Bazley's projection for a perturbed oscillator in three dimensions

(a) A particle in three dimensions has H = −∇² + V with V = V₀ + P, V₀ = 4r² and P = 6/(r² + 2) (ħ²/2m = 1). E₀ is its lowest energy with angular momentum ℓ = 3. Bound E₀ from below using only matrix elements of 1/P.
(b) As in (a), with P = 6/(r² + 4).

Bounds are rounded outwards (lower ones down, upper ones up). Gaps and percentages come from the rounded numbers as printed.

(a) Writing ψ = r³Yf(r), with Y a spherical harmonic, makes f a radial function in 9 dimensions, with ∇²f = f″ + 8f′/r and weight r⁸.

With V₀ alone the levels are eₙ = 2(4n + 9), so E₀ ≥ 18. As P > 0, Cauchy–Schwarz gives P ≥ Σ|φᵢ⟩(M⁻¹)ᵢⱼ⟨φⱼ| over the first few eigenfunctions, with Mᵢⱼ = (φᵢ, φⱼ/P). This leaves all other levels unmoved. Here 1/P = r²/6 + 1/3. In units of ‖φ₀‖², integrals are averages over e^(−2r²), with ⟨rⁿ⁺²⟩/⟨rⁿ⟩ = (n + 9)/4.

Start with φ₀ = e^(−r²):
  M₀₀ = ⟨1/3 + r²/6⟩ = 1/3 + 3/8 = 17/24
The lowest level moves to 18 + 24/17 = 330/17, which is under e₁ = 26 and so bounds E₀.

Add φ₁ = (1 − 4r²/9)e^(−r²), of energy 26 and squared norm 2/9:
  M₀₁ = ⟨1/3 + r²/54 − 2r⁴/27⟩ = 1/3 + 1/24 − 11/24 = −1/12
  M₁₁ = ⟨1/3 − 7r²/54 − 20r⁴/243 + 8r⁶/243⟩ = 1/3 − 7/24 − 55/108 + 143/216 = 7/36
On this span the operator is diag(e) + M⁻¹diag(‖φ‖²) = [[2202/113, 16/113], [72/113, 3074/113]]. Its characteristic equation 113E² − 5276E + 59892 = 0 has no root below 19.475, which is under e₂ = 34 and so bounds E₀.

Upper bound. Take f = (2 + r²)φ with φ = e^(−7r²/6), where the prefactor cancels the denominator of P. Averaging over the normalized φ², ⟨rⁿ⁺²⟩/⟨rⁿ⟩ = 3(n + 9)/14, so ⟨r²⟩ = 27/14, ⟨r⁴⟩ = 891/196 and ⟨r⁶⟩ = 34749/2744. Then
  norm = ⟨r⁴ + 4r² + 4⟩ = 891/196 + 54/7 + 4 = 3187/196
  kinetic = ⟨49r⁶/9 + 112r⁴/9 + 64r²/9⟩ = 3861/56 + 396/7 + 96/7 = 7797/56
  potential = ⟨4r⁶ + 16r⁴ + 22r² + 12⟩ = 34749/686 + 3564/49 + 297/7 + 12 = 121983/686
and E₀ ≤ (7797/56 + 121983/686)/(3187/196) < 19.4986.

So 19.4750 ≤ E₀ ≤ 19.4986, a gap of 1.6% of the shift that P causes (1.48). Numerically (uncertified) E₀ ≈ 19.48046. On the same scale the lower bounds 18.0000, 19.4117 and 19.4750 miss it by 100%, 4.6% and 0.37%, and the upper by 1.2%.

(b) With V₀ alone the levels are eₙ = 2(4n + 9), so E₀ ≥ 18. Here 1/P = r²/6 + 2/3.

Start with φ₀ = e^(−r²):
  M₀₀ = ⟨2/3 + r²/6⟩ = 2/3 + 3/8 = 25/24
The lowest level moves to 18 + 24/25 = 474/25, which is under e₁ = 26 and so bounds E₀.

Add φ₁ = (1 − 4r²/9)e^(−r²), of energy 26 and squared norm 2/9:
  M₀₁ = ⟨2/3 − 7r²/54 − 2r⁴/27⟩ = 2/3 − 7/24 − 11/24 = −1/12
  M₁₁ = ⟨2/3 − 23r²/54 − 4r⁴/243 + 8r⁶/243⟩ = 2/3 − 23/24 − 11/108 + 143/216 = 29/108
On this span the operator is diag(e) + M⁻¹diag(‖φ‖²) = [[13422/707, 48/707], [216/707, 18982/707]]. Its characteristic equation 707E² − 32404E + 360348 = 0 has no root below 18.9818, which is under e₂ = 34 and so bounds E₀.

Upper bound. Take f = (4 + r²)φ with φ = e^(−9r²/8), where the prefactor cancels the denominator of P. Averaging over the normalized φ², ⟨rⁿ⁺²⟩/⟨rⁿ⟩ = 2(n + 9)/9, so ⟨r²⟩ = 2, ⟨r⁴⟩ = 44/9 and ⟨r⁶⟩ = 1144/81. Then
  norm = ⟨r⁴ + 8r² + 16⟩ = 44/9 + 16 + 16 = 332/9
  kinetic = ⟨81r⁶/16 + 63r⁴/2 + 49r²⟩ = 143/2 + 154 + 98 = 647/2
  potential = ⟨4r⁶ + 32r⁴ + 70r² + 24⟩ = 4576/81 + 1408/9 + 140 + 24 = 30532/81
and E₀ ≤ (647/2 + 30532/81)/(332/9) = 113471/5976 < 18.9878.

So 18.9818 ≤ E₀ ≤ 18.9878, a gap of 0.61% of the shift that P causes (0.983). Numerically (uncertified) E₀ ≈ 18.98278. On the same scale the lower bounds 18.0000, 18.9600 and 18.9818 miss it by 100%, 2.3% and 0.10%, and the upper by 0.51%.